The ground-state spin of Fe₈ as a sulfide-bridged singly bridged double cubane

Sites 1, 2, 3, 6, 7, 8 are Fe²⁺ (s = 2); sites 4, 5 are Fe³⁺ (s = 5/2). H = Σ J Sᵢ·Sⱼ over 13 bonds (model values, cm⁻¹):
J = 200 on 4–5
J = 150 on 1–2, 1–3, 2–3, 6–7, 6–8, 7–8
J = 100 on 1–4, 2–4, 3–4, 5–6, 5–7, 5–8
Without diagonalizing, which total spin from 0 to 17 has the least energy E(S)? M is the total Sᶻ.

Bounds are rounded outwards (lower ones down, upper ones up). Differences and the percentage come from the printed bounds.

Lieb–Mattis fails on the loop 1–2–3–1, with its 3 antiferromagnetic bonds. A best collinear state turns 2, 3, 5, 6 down and frustrates 1–4, 2–3, 5–6, 7–8, for an energy −7850 + 2×2200 = −3450 and |M| = 0.

S(A) sums the spins on the sites A, and a ⊗ b → c gives the sizes of two spins and of their sum. In a coupled state Sᵢ acts as gᵢS(A) (projection theorem), with g = 1 at first. Joining A to B adds the energy K times the product S(A)·S(B), where K = Σ J gᵢgⱼ over the bonds between them:
  S₇ with S₈, 2 ⊗ 2 → 3: product (12 − 6 − 6)/2 = 0, K = 150, energy 0; g scales by 1/2 and 1/2.
  S₁ with S₂, 2 ⊗ 2 → 2: product (6 − 6 − 6)/2 = −3, K = 150, energy −450; g scales by 1/2 and 1/2.
  S₆ with S(7,8), 2 ⊗ 3 → 1: product (2 − 6 − 12)/2 = −8, K = 2×150×(1/2) = 150, energy −1200; g scales by (6 − 8)/2 = −1 and 2.
  S₄ with S(6,7,8), 5/2 ⊗ 1 → 7/2: product (15.75 − 8.75 − 2)/2 = 2.5, K = 0, energy 0; g scales by (8.75 + 2.5)/15.75 = 5/7 and 2/7.
  S(1,2) with S₃, 2 ⊗ 2 → 1: product (2 − 6 − 6)/2 = −5, K = 2×150×(1/2) = 150, energy −750; g scales by 1/2 and 1/2.
  S(1,2,3) with S₅, 1 ⊗ 5/2 → 7/2: product (15.75 − 2 − 8.75)/2 = 2.5, K = 0, energy 0; g scales by (2 + 2.5)/15.75 = 2/7 and 5/7.
  S(1,2,3,5) with S(4,6,7,8), 7/2 ⊗ 7/2 → 0: product (0 − 15.75 − 15.75)/2 = −15.75, K = 2×100×(1/14)×(5/7) + 100×(1/7)×(5/7) + 200×(5/7)×(5/7) + 100×(−2/7)×(5/7) + 2×100×(2/7)×(5/7) = 1000/7, energy −2250.
So min E ≤ −450 − 1200 − 750 − 2250 = −4650, with S = 0. DMRG finds nothing lower, which leaves E(0) ≤ −4650. Any sector with a lower bound above that is out.

Split H − 350M into solvable pieces, whose minima add up to a lower bound. M′ is a piece's own M:
  200 S₄·S₅ − 100M′ is least at 5/2 ⊗ 5/2 → 0: 200×(−8.75) − 100×0 = −1750
  25 S(1,2,3)² − 100M′ is least at spin 1: 25×2 − 100×1 = −50; likewise S(6,7,8)²
  50 S(1,2,3,4)² − 250M′ is least at spin 3/2: 50×3.75 − 250×(3/2) = −187.5; likewise S(5,6,7,8)²
Bonds in several pieces get their full J: 100 + 50 = 150 on 1–2 (and bonds equivalent by symmetry). The pieces' fields total 250 + 100 = 350 on every site. Subtract the squares' s(s+1) terms, 3575. The sum is −1750 − 2×50 − 2×187.5 − 3575 = −5800, so at M = S, E(S) ≥ −5800 + 350S. That reaches −4650 at S ≈ 3.29, and excludes S ≥ 4.

A moment bound minimizes ⟨H⟩ requiring only ⟨O†O⟩ ≥ 0 for spin polynomials O of a given degree (at degree 3, scalars and vectors on connected sites), and that S² acts as S(S+1) in the moments used. Optimality adds two facts about a sector's lowest state: ⟨[H, Sᵢ·Sⱼ×Sₖ]⟩ = 0, and ⟨[O, [H, O]]⟩ ≥ 0 for O = Σ c Sᵢ·Sⱼ. Certified bounds on E(S) (costs are for S = 0), with a dash where one wasn't run:
S | multiplets | degree 1 (5 moments, <0.1 s) ≥ | degree 2 (37, <0.1 s) ≥ | + optimality (37, 0.1 s) ≥ | + degree 3 (111, 0.4 s) ≥ | trial ≤
0 | 1325 | −5033.4 | −4654.2 | −4654.2 | −4654.2 | −4650.0
1 | 3785 | −4961.4 | −4580.7 | −4580.2 | −4577.7 | −4565.7
2 | 5720 | −4817.4 | −4433.4 | – | – | –
3 | 6910 | −4601.4 | −4211.1 | – | – | –
The spins not listed are already excluded.

Degree 1 removes S = 3; degree 2 removes S = 1 and 2. E(0) is enclosed to 4.2 cm⁻¹ (0.090% of 4650). So the ground state has S = 0, as the collinear state suggests. The lowest level of another spin lies between −4577.7 + 4650 = 72.3 and −4565.7 + 4654.2 = 88.5 cm⁻¹ higher.

Uncertified, symmetrized ⟨Sᵢ·Sⱼ⟩ at S = 0 in the last relaxation (trial state in brackets), for one bond of each symmetry class: −2.58 (−2.67) on 1–2, −1.24 (−1.07) on 1–4, −7.95 (−8.04) on 4–5.